Quenched free energy of a disordered mixture of dimers and trimers on a chain

Rods of two and three sites cover part of an infinite chain without overlapping. A step adds a site, with weight u if a dimer starts there, v if a trimer does, or w if it is empty. Steps are independently of type A with (u, v) = (4, 1) or B with (u, v) = (1, 4), equally likely, and w = 1 throughout. Bound γ = lim ⟨ln Z⟩/N = −βf per step.

Bounds are rounded outwards (lower ones down, upper ones up), and the gaps between them come from the printed numbers.

The state is how many further sites are already covered, 0, 1 or 2. From the old state (row) to the new (column), the transfer matrices are A = [1 4 1; 1 0 0; 0 1 0] and B = [1 1 4; 1 0 0; 0 1 0].

By Jensen, averaging Z itself bounds γ from above: (1/2)A + (1/2)B = [2 5 5; 2 0 0; 0 2 0]/2 has the characteristic polynomial 2λ³ − 2λ² − 5λ − 5 and top eigenvalue 2.4426, so γ ≤ 0.8931. Multiplying each type's matrix by some c > 0 only adds ⟨ln c⟩ to γ, but can improve this annealed bound (Morita). Annealing shifts the types' frequencies to 0.542 and 0.458, and c = (5, 6) counters that. It gives [11 26 29; 11 0 0; 0 11 0]/2, with eigenvalue 13.3313, and subtracting (1/2) ln 5 + (1/2) ln 6 leaves γ ≤ 0.8896. Such weights on runs of 2, 3 and 4 steps give 0.88947, 0.889370 and 0.8893462. From below, ln Z is convex in the entries' logarithms, so each entry may be replaced by its geometric mean: [1 2 2; 1 0 0; 0 1 0] has eigenvalue 2.2695, and γ ≥ 0.8195.

End the product of matrices with the column e = (3, 1, 1), which doesn't change γ. A step M after the k steps W multiplies Z by a weighted mean of the ratios of WMe's components to We's, whatever came earlier. So the mean logarithms of the least and greatest ratio bound γ.
k = 0: Ae = (8, 3, 1): 1 to 3; Be = (8, 3, 1): 1 to 3. So ln 1 ≤ γ ≤ ln 3, or 0.000 ≤ γ ≤ 1.099.
k = 1: AAe = (21, 8, 3): 21/8 to 3; ABe = (21, 8, 3): 21/8 to 3; BAe = (15, 8, 3): 15/8 to 3; BBe = (15, 8, 3): 15/8 to 3. So (1/2) ln(21/8) + (1/2) ln(15/8) ≤ γ ≤ ln 3, or 0.796 ≤ γ ≤ 1.099.
k = 2: AAAe = (56, 21, 8): 21/8 to 8/3; AABe = (56, 21, 8): 21/8 to 8/3; ABAe = (50, 15, 8): 15/8 to 8/3; ABBe = (50, 15, 8): 15/8 to 8/3; BAAe = (41, 21, 8): 21/8 to 41/15; BABe = (41, 21, 8): 21/8 to 41/15; BBAe = (35, 15, 8): 15/8 to 8/3; BBBe = (35, 15, 8): 15/8 to 8/3. So 0.796 ≤ γ ≤ 0.988.
k = 3: AAAAe = (148, 56, 21): 21/8 to 8/3; AAABe = (148, 56, 21): 21/8 to 8/3; AABAe = (118, 50, 15): 15/8 to 50/21; AABBe = (118, 50, 15): 15/8 to 50/21; ABAAe = (133, 41, 21): 21/8 to 41/15; ABABe = (133, 41, 21): 21/8 to 41/15; ABBAe = (103, 35, 15): 15/8 to 7/3; ABBBe = (103, 35, 15): 15/8 to 7/3; BAAAe = (109, 56, 21): 21/8 to 8/3; BAABe = (109, 56, 21): 21/8 to 8/3; BABAe = (97, 50, 15): 15/8 to 50/21; BABBe = (97, 50, 15): 15/8 to 50/21; BBAAe = (94, 41, 21): 21/8 to 41/15; BBABe = (94, 41, 21): 21/8 to 41/15; BBBAe = (82, 35, 15): 15/8 to 82/35; BBBBe = (82, 35, 15): 15/8 to 82/35. So 0.796 ≤ γ ≤ 0.926.

Gaps are relative to the plain annealed bound's excess over the last row's midpoint, 0.0038.
k | sequences | γ ≥ | γ ≤ | gap | time
3 | 16 | 0.796 | 0.926 | 3421% | <0.01 s
4 | 32 | 0.874 | 0.926 | 1368% | <0.01 s
5 | 64 | 0.874 | 0.901 | 711% | <0.01 s
6 | 128 | 0.880 | 0.896 | 421% | <0.01 s
7 | 256 | 0.8866 | 0.8942 | 200% | <0.01 s
8 | 512 | 0.8871 | 0.8908 | 97% | <0.01 s
10 | 2,048 | 0.8889 | 0.8900 | 29% | 0.02 s
12 | 8,192 | 0.88922 | 0.88949 | 7.1% | 0.06 s
14 | 32,768 | 0.889302 | 0.889372 | 1.8% | 0.2 s
16 | 131,072 | 0.889330 | 0.889349 | 0.50% | 0.9 s
18 | 524,288 | 0.8893380 | 0.8893428 | 0.13% | 3 s

The periodic chain AB = [5 2 4; 1 1 4; 1 0 0] grows at 0.9172 per step, above γ. Long pure stretches, with eigenvalues 2.6511 and 2.2419, give 0.8911, above γ.